Random isotopes in a harmonic chain of fused hexagons: the zero-point energy

Atoms of mass 1 on the infinite chain of fused hexagons (two legs ABAB…, with rungs between the A sites) have one displacement x each. An A site (1/2 of all) has 2 leg bonds and 1 rung bond, and a B site has 2 leg bonds. A bond costs ½K(x_i − x_j)², with K = 1 (leg) and 2 (rung), and each site has a tether 2x². Independently, with probability 1/4, each A atom has its mass multiplied by 4.
Bound the quantum ground-state energy per atom, e, with ħ = 1.

Bounds and ranges, including those in percent, are rounded outwards (lower ends down, upper ends up). Gaps and other percentages come from the printed bounds.

Let ξ = 1 or 1/4 be the factor on an A atom's inverse mass, so that ξ_k = ⟨ξᵏ⟩ = 13/16, 49/64, 193/256, 769/1024. With D the force-constant matrix in mass-weighted coordinates, e = ½ tr √D per atom. This is 1.306552 to 1.306553 if every ξ = 1, and 0.958163 to 0.958164 if every ξ = 1/4. It is jointly concave in the ξ's and, as a trace norm, jointly convex in their square roots. By Jensen's inequality, the uniform crystal with ξ = 13/16 gives e ≤ 1.2378, and that with ξ = 49/64 = ⟨√ξ⟩² gives e ≥ 1.2193. With Φ the force constants, D has the spectrum of D′ = √Φ M⁻¹ √Φ, which is linear in the ξ's. Raising one ξ lowers D′^(−1/2), and with it the slope of e in any other, so e is also concave in the probability. Two pure domains thus give e ≥ 3/4 × 1.306552 + 1/4 × 0.958163 ≥ 1.2194.

At most μ₀ = 1 mode per atom can have ω > 0. The moments μ_k = tr Dᵏ per atom are sums over closed walks on the atoms. Staying has the weight 8/m on A and 6/m on B, and stepping along a bond −K/m. Using one A atom j times brings a factor ξ_j:
μ₁ = 3 + 4ξ₁ = 25/4
μ₂ = 18 + 2ξ₁ + 32ξ₂ + 2ξ₁² = 5817/128
μ₃ = 108 + 18ξ₁ + 24ξ₂ + 256ξ₃ + 48ξ₁ξ₂ = 23287/64
μ₄ = 648 + 144ξ₁ + 196ξ₂ + 2ξ₁² + 256ξ₃ + 16ξ₁ξ₂ + 2048ξ₄ + 512ξ₁ξ₃ + 264ξ₂² = 1600365/512

Now 2e sums ω over the modes, and μ_k sums ω²ᵏ. By Hölder's inequality, e ≤ ½√(μ₀μ₁) ≤ 1.2500 and e ≥ ½√(μ₁³/μ₂) ≥ 1.1588. Polynomials that are nonnegative for ω ≥ 0 and have no odd power beyond ω, summed over the modes, do better:
(ω − 2)²(ω − 3)²(ω² + 10ω + 31) = ω⁶ − 32ω⁴ + 583ω² − 1500ω + 1116 ≥ 0, so 3000e ≤ 1116μ₀ + 583μ₁ − 32μ₂ + μ₃, or e ≤ 1.2232.
ω(ω − 2)²(ω − 3)²(31ω³ + 310ω² + 1111ω + 1500) = 31ω⁸ − 842ω⁶ + 8623ω⁴ − 50004ω² + 54000ω ≥ 0, so 108000e ≥ 50004μ₁ − 8623μ₂ + 842μ₃ − 31μ₄, or e ≥ 1.2048.

Such polynomials with n double roots need the moments up to μ_2n, and the best roots are Gauss nodes. The moments are exact, from an expansion in the fluctuations of ξ with the listed number of terms.
n | μ_2n/μ_(2n−1) | terms | e ≥ | e ≤ | gap/upper bound | seconds from n − 1 to n
2 | 8.59 | 128 | 1.2074 | 1.2231 | 1.3% | 0.003
3 | 9.42 | 350 | 1.2168 | 1.2200 | 0.26% | 0.004
4 | 9.88 | 830 | 1.21933 | 1.21967 | 0.028% | 0.006
5 | 10.1 | 1806 | 1.219592 | 1.219644 | 0.0043% | 0.01
6 | 10.3 | 3754 | 1.219626 | 1.219641 | 0.0012% | 0.02
7 | 10.4 | 7229 | 1.219636 | 1.219640 | 0.00033% | 0.03
In all, 1.219636 ≤ e ≤ 1.219640.

The random mixture lies 0.014% to 0.016% above two pure domains, so zero-point motion strictly favours demixing. At other probabilities, with n = 15:
probability | μ₁ | μ₂ | e ≥ | e ≤ | excess over domains
0.1 | 6.7 | 50.56125 | 1.271802 | 1.271803 | 0.006% to 0.008%
0.5 | 5.5 | 37.03125 | 1.132603 | 1.132604 | 0.021% to 0.022%
0.75 | 4.75 | 28.758 | 1.045445 | 1.045446 | 0.017% to 0.018%
0.9 | 4.3 | 23.86125 | 0.993090 | 0.993091 | 0.008% to 0.009%